Density-matrix bounds for hydroxyborane (H₂BOH) as it twists about B–O, (8e, 7o)

The model geometry is planar Cs, with these bond lengths in Å: B–O 1.35; B–H1 1.20; B–H2 1.21; O–H3 0.96. Angles: H1–B–O 117°, H2–B–O 121°, H3–O–B 114°. Dihedral: H1–B–O–H3 180°. From there the two halves turn rigidly about B–O, until the dihedral H1–B–O–H3 is θ = 180°, 160°, 140°, 125°, 110°, 100° and 90°. At each point H is the Coulomb Hamiltonian of 8 electrons in the 7 natural orbitals of a singlet CASSCF/def2-SVP solution, with 4 inner orbitals kept full. This finite model is defined by its integrals in double precision, and its lower bounds say nothing about the continuum.

Orbitals at 180° (main atomic weights; outer means beyond the valence shells):
1: on O; O 2s 69%, O 2p 20%
2: σ(B–O); O 2p 71%, B 2p 18%
3: σ(O–H3); O 2p 65%, H3 1s 29%
4: π(B–O); O 2p 86%, B 2p 13%
5: partly outer O p
6: σ*(O–H3); H3 1s 55%, O 2p 21%, non-valence 13%
7: σ*(B–O); B 2p 30%, B 2s 21%, O 2p 13%, non-valence 26%

E(θ) is H's lowest singlet eigenvalue, in millihartree (mEh) from −101.248 hartree. The correlation energy will mean its depth below the restricted Hartree–Fock solution of H that is reached from Φ, the closed-shell determinant of these orbitals with most weight in that state. How do the lower bounds hold up along this path, and do MP2 or coupled cluster fall below them?

Energy bounds are rounded outwards (lower ones down, upper ones up), and MP2, CCSD and CCSD(T) energies towards E. The bounds' gaps, and the percentages that follow, come from the printed numbers.

⟨H⟩ is linear in the one- and two-electron density matrices (the moments), so its minimum under conditions that every state obeys is a lower bound, here certified in interval arithmetic. The minimizing moments are called the optimum. With annihilators a, occupations n = a†a and their total N, ⟨B†B⟩ ≥ 0 for any linear combination B of monomials aa (D), a†a† (Q) or a†a (G). For aaa (T1) or a†aa (T2), the three-electron terms cancel in ⟨B†B + BB†⟩ ≥ 0. The moments are spin-invariant, and obey the sum rules ⟨X(N − 8)⟩ = ⟨XS_z⟩ = 0 for X = 1 or a†a.

Full CI gives the trial state Ψ, which is numerically exact, so the gaps below are the lower bounds' own slack.
θ | natural occupations | weight of Φ | correlation energy | E ≤
180° | 2.00 1.98 1.98 1.98 0.02 0.02 0.02 | 0.97 | 93.3 | −93.737
160° | 2.00 1.98 1.98 1.98 0.02 0.02 0.02 | 0.97 | 92.8 | −90.849
140° | 2.00 1.98 1.98 1.98 0.02 0.02 0.02 | 0.97 | 91.5 | −83.076
125° | 2.00 1.98 1.98 1.98 0.02 0.02 0.02 | 0.97 | 89.9 | −75.619
110° | 2.00 1.98 1.98 1.98 0.02 0.02 0.02 | 0.97 | 88.1 | −68.730
100° | 2.00 1.98 1.98 1.98 0.02 0.02 0.02 | 0.97 | 86.9 | −65.482
90° | 2.00 1.98 1.98 1.98 0.02 0.02 0.02 | 0.97 | 86.1 | −63.990

Lower bounds, with each gap as a share of the correlation energy:
θ | DQ | DQG | DQG+T1 | DQG+T1+T2
180° | −525 (462%) | −97.50 (4.0%) | −95.83 (2.2%) | −93.967 (0.25%)
160° | −521 (464%) | −94.58 (4.0%) | −92.92 (2.2%) | −91.076 (0.24%)
140° | −510 (467%) | −86.70 (4.0%) | −85.09 (2.2%) | −83.294 (0.24%)
125° | −498 (470%) | −79.08 (3.8%) | −77.570 (2.2%) | −75.827 (0.23%)
110° | −485 (472%) | −71.96 (3.7%) | −70.607 (2.1%) | −68.924 (0.22%)
100° | −478 (475%) | −68.50 (3.5%) | −67.309 (2.1%) | −65.667 (0.21%)
90° | −475 (477%) | −66.73 (3.2%) | −65.774 (2.1%) | −64.167 (0.21%)
mean seconds | 0.2 | 0.5 | 0.9 | 6.9

Next is the DQG optimum, uncertified. An eigenvalue is the least value of a condition's mean square over B with coefficients of norm 1 (– if above −10⁻⁵).
θ | DQG gap | largest difference from Ψ's occupations | T1 eigenvalue | T2 eigenvalue | gap closed by T1
180° | 3.763 | 0.0022 | −0.0019 | −0.0026 | 44%
160° | 3.731 | 0.0021 | −0.0019 | −0.0026 | 44%
140° | 3.624 | 0.0019 | −0.0020 | −0.0026 | 44%
125° | 3.461 | 0.0016 | −0.0020 | −0.0027 | 44%
110° | 3.23 | 0.0015 | −0.0019 | −0.0025 | 42%
100° | 3.018 | 0.0016 | −0.0017 | −0.0023 | 39%
90° | 2.74 | 0.0017 | −0.0012 | −0.0016 | 35%

At 180°, where the DQG gap is largest in mEh, Ψ has the leading weights |2222000⟩ 0.967, |2121101⟩ 0.0068, |2202020⟩ 0.0064 (digits are occupations of that point's natural orbitals, in order). The DQG optimum violates T2, for example on orbitals 3 [σ(O–H3)], 4 [π(B–O)], 5 [partly outer O p] and 6 [σ*(O–H3)]. Take B₁ = a†₄↓a₃↓a₃↑ and B₂ = a†₅↓a₆↓a₃↑ (braces are anticommutators).
rounded mean of | Ψ | DQG
{B₁†, B₁} = n₃↑n₃↓(1−n₄↓) + (1−n₃↑)(1−n₃↓)n₄↓ = n₄↓ + n₃↑n₃↓ − n₃↑n₄↓ − n₃↓n₄↓ | 0.0160 | 0.0170
{B₂†, B₂} = n₃↑(1−n₅↓)n₆↓ + (1−n₃↑)n₅↓(1−n₆↓) | 0.0053 | 0.0041
{B₁†, B₂} = [n₃↑ + (1−n₃↑)]a†₃↓a†₅↓a₆↓a₄↓ = a†₃↓a†₅↓a₆↓a₄↓ | −0.0086 | −0.0091
In the last column the cross term's size exceeds the Cauchy–Schwarz limit √(0.0170×0.0041) = 0.0083. For B = B₁ + 2B₂, ⟨B†B + BB†⟩ = 0.0170 + 4×0.0041 − 4×0.0091 = −0.0030, against 0.0028 in Ψ. Alone, this 2×2 block gives E ≥ −97.43, closing 1.9% of the gap.

That optimum also violates T1, for example on orbitals 3 [σ(O–H3)], 4 [π(B–O)], 5 [partly outer O p] and 6 [σ*(O–H3)]. Take B₁ = a₅↑a₃↓a₃↑ and B₂ = a₆↑a₄↑a₃↓.
rounded mean of | Ψ | DQG
{B₁†, B₁} = n₃↑n₃↓n₅↑ + (1−n₃↑)(1−n₃↓)(1−n₅↑) = 1 − n₃↑ − n₃↓ − n₅↑ + n₃↑n₃↓ + n₃↑n₅↑ + n₃↓n₅↑ | 0.0160 | 0.0173
{B₂†, B₂} = n₃↓n₄↑n₆↑ + (1−n₃↓)(1−n₄↑)(1−n₆↑) | 0.0052 | 0.0041
{B₁†, B₂} = −[n₃↓ + (1−n₃↓)]a†₃↑a†₅↑a₆↑a₄↑ = −a†₃↑a†₅↑a₆↑a₄↑ | 0.0086 | 0.0091
In the last column the cross term's size exceeds the Cauchy–Schwarz limit √(0.0173×0.0041) = 0.0084. For B = B₁ − 2B₂, ⟨B†B + BB†⟩ = 0.0173 + 4×0.0041 − 4×0.0091 = −0.0027, against 0.0024 in Ψ. Alone, this 2×2 block gives E ≥ −97.45, closing 1.3% of the gap.

At 90°, Ψ has the leading weights |2222000⟩ 0.972, |2220200⟩ 0.0053, |2211110⟩ 0.0042. The DQG optimum violates T1, for example on orbitals 2 [O 2p], 4 [σ(O–H3)] and 5 [σ*(O–H3)]. Take B₁ = a₄↑a₂↓a₂↑ and B₂ = a₅↓a₅↑a₄↑.
rounded mean of | Ψ | DQG
{B₁†, B₁} = n₂↑n₂↓n₄↑ + (1−n₂↑)(1−n₂↓)(1−n₄↑) = 1 − n₂↑ − n₂↓ − n₄↑ + n₂↑n₂↓ + n₂↑n₄↑ + n₂↓n₄↑ | 0.97823 | 0.97793
{B₂†, B₂} = n₄↑n₅↑n₅↓ + (1−n₄↑)(1−n₅↑)(1−n₅↓) | 0.00054 | 0.00007
{B₁†, B₂} = [n₄↑ + (1−n₄↑)]a†₂↑a†₂↓a₅↓a₅↑ = a†₂↑a†₂↓a₅↓a₅↑ | −0.01215 | −0.01293
In the last column the cross term's size exceeds the Cauchy–Schwarz limit √(0.97793×0.00007) = 0.00827. For B = B₁ + 51B₂, ⟨B†B + BB†⟩ = 0.97793 + 2601×0.00007 − 102×0.01293 = −0.15886, against 1.14347 in Ψ. Alone, this 2×2 block gains next to nothing.

MP2, CCSD (iterated from the CISD amplitudes) and CCSD(T) are floating-point values for the same H, on the restricted Hartree–Fock solution that Φ relaxes to.
θ | HOMO–LUMO gap (hartree) | MP2 | CCSD | CCSD(T)
180° | 1.27 | −87.7 | −93.26 | −93.36
160° | 1.28 | −84.8 | −90.38 | −90.47
140° | 1.31 | −77.2 | −82.62 | −82.71
125° | 1.33 | −70.0 | −75.18 | −75.27
110° | 1.33 | −63.4 | −68.31 | −68.40
100° | 1.33 | −60.5 | −65.08 | −65.16
90° | 1.32 | −59.4 | −63.60 | −63.68
All the values shown lie above the upper bounds, and so above E.

One point's lower bound and another's upper bound enclose E(90°) − E(180°), which the trial energies put at 29.747.
conditions | at least | at most | width over that
DQG | −66.73 − (−93.737) = 27.007 | −63.990 − (−97.50) = 33.51 | 22%
DQG+T1 | −65.774 − (−93.737) = 27.963 | −63.990 − (−95.83) = 31.84 | 13%
DQG+T1+T2 | −64.167 − (−93.737) = 29.57 | −63.990 − (−93.967) = 29.977 | 1.4%
DQG+T1 proves that 180° is the lowest of these points in this orbital space, whereas DQG cannot rule out 160°.